Bounds on ground-state correlations in the t–J model on a chain with four-rings and three sites per cell at n = 8/9

Spin-½ electrons move on an infinite one-dimensional lattice with sites A, B and C in each cell, and the operators c are projected so that no site is doubly occupied. Each cell's bonds, with the far end's cell offset in brackets, are of four types:
  α: A–C
  β: B–C
  γ: A–B(1), B–A(1)
  δ: B–B(1)
Coordination numbers are 3 for A, 5 for B, and 2 for C.

  H = Σ_bonds [−t T_ij + J(S_i·S_j − (1/4) n_i n_j)],

with T_ij = Σ_σ (c†_iσ c_jσ + h.c.), n_i = n_i↑ + n_i↓ and S_i the spin at i. Here t = 1 and J = 0.4. There are n = 8/9 electrons per site, or 8/3 per cell, and e is the ground-state energy per site. What can be proved about ⟨S(A0)·S(C0)⟩ and ⟨n(B0)⟩ and about other local means, in any ground state averaged over the translations and point symmetries of H? Sites are named by position, so B1 is site B of cell 1.

Bounds and proved ranges are rounded outwards (lower ends down, upper ends up). Percentages and ratios come from the printed numbers.

Averaging also over spin rotations changes none of the means bounded here. The state's expectation values (moments) have the given density, and obey four more kinds of constraint. Minimizing and maximizing a mean over all symmetric moments that do so is a semidefinite program, whose dual certifies the range.

Positivity: ⟨O†O⟩ ≥ 0 for every O on one bond, and for all linear combinations of the following. Operators are taken from windows: those of radius 0 to 3, counted in bonds, around the sites A0 C0 hold 2, 5, 13 and 19 sites. The largest supplies c_i. That of radius 1 supplies S_i; n_i; c†_i c_j; c_i c_j; ñ_i c_j; S_i c_j; S_i S_j; S_i c_l; ñ_i c_l. Here a pair i, j is a bond; l is two bonds from i; ñ_i = n_i − 2/3. Adjoints and all spin components are included. Positivity is also imposed for all O on the sites B0 A1 B1 C1 B2. These involve 597 moments and give e ≥ −0.6326.

Energy: a ground state lies below every trial state. Uncorrelated sites, filled at random, have energy −32/243. A Fermi sea with one fixed spin direction on each site in a doubled cell (a net spin of 0.11 per site, densities that differ by up to 0.25 on equivalent sites) gives e ≤ −0.4311. Matrix-product states of bond dimension 16, 40 and 100 give e ≤ −0.5550, −0.5642 and −0.5679. So the moments' energy is held below −0.5679.

Stationarity: ⟨[H, O]⟩ = 0 for every number-conserving O. A search among O of low degree gave eight independent equations with no new moments, raising the bound to −0.6320. Examples follow. We write S_ij = ½ c†_i σ c_j + h.c. (σ being the Pauli matrices).
O = Σ_σ c†_iσ c_jσ − h.c., with i = C0, j = B0, gives after merging equivalent terms
  −2⟨n(B0)⟩ + 2⟨n(C0)⟩ − ⟨T(A0,B0)⟩ + 2⟨T(C0,A1)⟩ + 2⟨T(C0,B1)⟩ − 0.1⟨n(A0) T(B0,C0)⟩ + 0.5⟨n(C0) T(A0,B0)⟩ + 0.4⟨S(A0)·S(B0,C0)⟩ − 2⟨S(C0)·S(A0,B0)⟩ − ⟨n(B0) T(C0,A1)⟩ + 0.2⟨n(A1) T(B0,C0)⟩ + 4⟨S(B0)·S(C0,A1)⟩ − 0.8⟨S(A1)·S(B0,C0)⟩ − ⟨n(B0) T(C0,B1)⟩ + 0.2⟨n(B1) T(B0,C0)⟩ + 4⟨S(B0)·S(C0,B1)⟩ − 0.8⟨S(B1)·S(B0,C0)⟩ = 0.
Without stationarity, the moments found at the lowest and highest ⟨S(A0)·S(C0)⟩ make it 0.12 and −0.08.
O = Σ_σ c†_iσ c_jσ − h.c., with i = C0, j = A0, gives after merging equivalent terms
  −2⟨n(A0)⟩ + 2⟨n(C0)⟩ − ⟨T(A0,B0)⟩ + 2⟨T(C0,B1)⟩ − 0.1⟨n(B0) T(A0,C0)⟩ + 0.5⟨n(C0) T(A0,B0)⟩ + 0.4⟨S(B0)·S(A0,C0)⟩ − 2⟨S(C0)·S(A0,B0)⟩ − ⟨n(A0) T(C0,B1)⟩ + 0.2⟨n(B1) T(A0,C0)⟩ + 4⟨S(A0)·S(C0,B1)⟩ − 0.8⟨S(B1)·S(A0,C0)⟩ = 0.
From the best trial state's unrounded means these terms are about −1.78492, 1.89704, 0.03377, 0.02442, −0.00768, −0.02111, −0.00733, −0.01952, −0.00915, 0.01729, −0.13684 and 0.01217, with sum −0.00186.

Stability: the state is a ground state of H − μN for some chemical potential μ, so ⟨O†[H − μN, O]⟩ ≥ 0. This is imposed for linear combinations of one-site operators from the window of radius 1. Since μ is unknown, they have to conserve N. For Hermitian O it is the sum rule ⟨[O, [H, O]]⟩ ≥ 0:
  O = n(A0) gives ⟨T(A0,C0)⟩ + 2⟨T(A0,B1)⟩ ≥ 0;
  O = Sᶻ(A0) gives 0.25⟨T(A0,C0)⟩ − (4/15)⟨S(A0)·S(C0)⟩ + 0.5⟨T(A0,B1)⟩ − (8/15)⟨S(A0)·S(B1)⟩ ≥ 0.

The table has the proved ranges as constraints are added, and then as some are weakened again.
constraints | ⟨S(A0)·S(C0)⟩ | ⟨n(B0)⟩ | seconds
single bonds and energy | −0.750 to 0.250 | 0.666 to 1.000 | <0.1
positivity and energy | −0.693 to 0.180 | 0.689 to 0.978 | 3
+ stationarity | −0.690 to 0.178 | 0.710 to 0.959 | 3
+ stability | −0.690 to 0.178 | 0.710 to 0.959 | 3
all four, with the mean-field ceiling −0.4311 | −0.723 to 0.237 | 0.696 to 1.000 | 3
no energy ceiling | −0.727 to 0.237 | 0.693 to 1.000 | 2
no energy ceiling and no stability | −0.727 to 0.243 | 0.692 to 1.000 | 3
For ⟨S(A0)·S(C0)⟩, stationarity narrows the range hardly at all. With no ceiling it is 1.1 times as wide. For ⟨n(B0)⟩, stationarity narrows the range by 14%. With no ceiling it is 1.2 times as wide.

With all constraints, the proved ranges are these, beside uncertified values.
mean | bonds apart | proved range | best trial state | mean field
⟨n(B0)⟩ | 0 | 0.710 to 0.959 | 0.826 | 0.768
⟨n(C0)⟩ | 0 | 0.818 to 1.000 | 0.949 | 0.971
⟨n(A0)⟩ | 0 | 0.788 to 0.988 | 0.892 | 0.928
⟨T(B0,B1)⟩ | 1 | −0.130 to 0.544 | 0.200 | 0.327
⟨T(A0,C0)⟩ | 1 | −0.110 to 0.291 | 0.095 | 0.000
⟨T(B0,C0)⟩ | 1 | −0.067 to 0.307 | 0.138 | 0.142
⟨T(A0,B1)⟩ | 1 | 0.009 to 0.330 | 0.214 | 0.189
⟨S(A0)·S(C0)⟩ | 1 | −0.690 to 0.178 | −0.425 | −0.225
⟨S(B0)·S(C0)⟩ | 1 | −0.654 to 0.157 | −0.268 | −0.038
⟨S(B0)·S(B1)⟩ | 1 | −0.440 to 0.147 | −0.132 | 0.137
⟨S(A0)·S(B1)⟩ | 1 | −0.443 to 0.067 | −0.172 | −0.047
⟨n(A0) n(C0)⟩ | 1 | 0.707 to 0.957 | 0.845 | 0.899
⟨n(B0) n(B1)⟩ | 1 | 0.424 to 0.925 | 0.671 | 0.548
⟨n(B0) n(C0)⟩ | 1 | 0.679 to 0.899 | 0.779 | 0.739
⟨n(A0) n(B1)⟩ | 1 | 0.666 to 0.864 | 0.724 | 0.704
⟨n(A0) n(B0)⟩ | 2 | 0.666 to 0.864 | 0.737 | 0.696

The sign of the spin correlation is left open for ⟨S(A0)·S(C0)⟩, ⟨S(B0)·S(C0)⟩, ⟨S(B0)·S(B1)⟩ and ⟨S(A0)·S(B1)⟩. The ranges exclude none of the mean-field values. The energy itself is known to 15% of the 0.4362 gained over the uncorrelated sites: −0.6320 ≤ e ≤ −0.5679.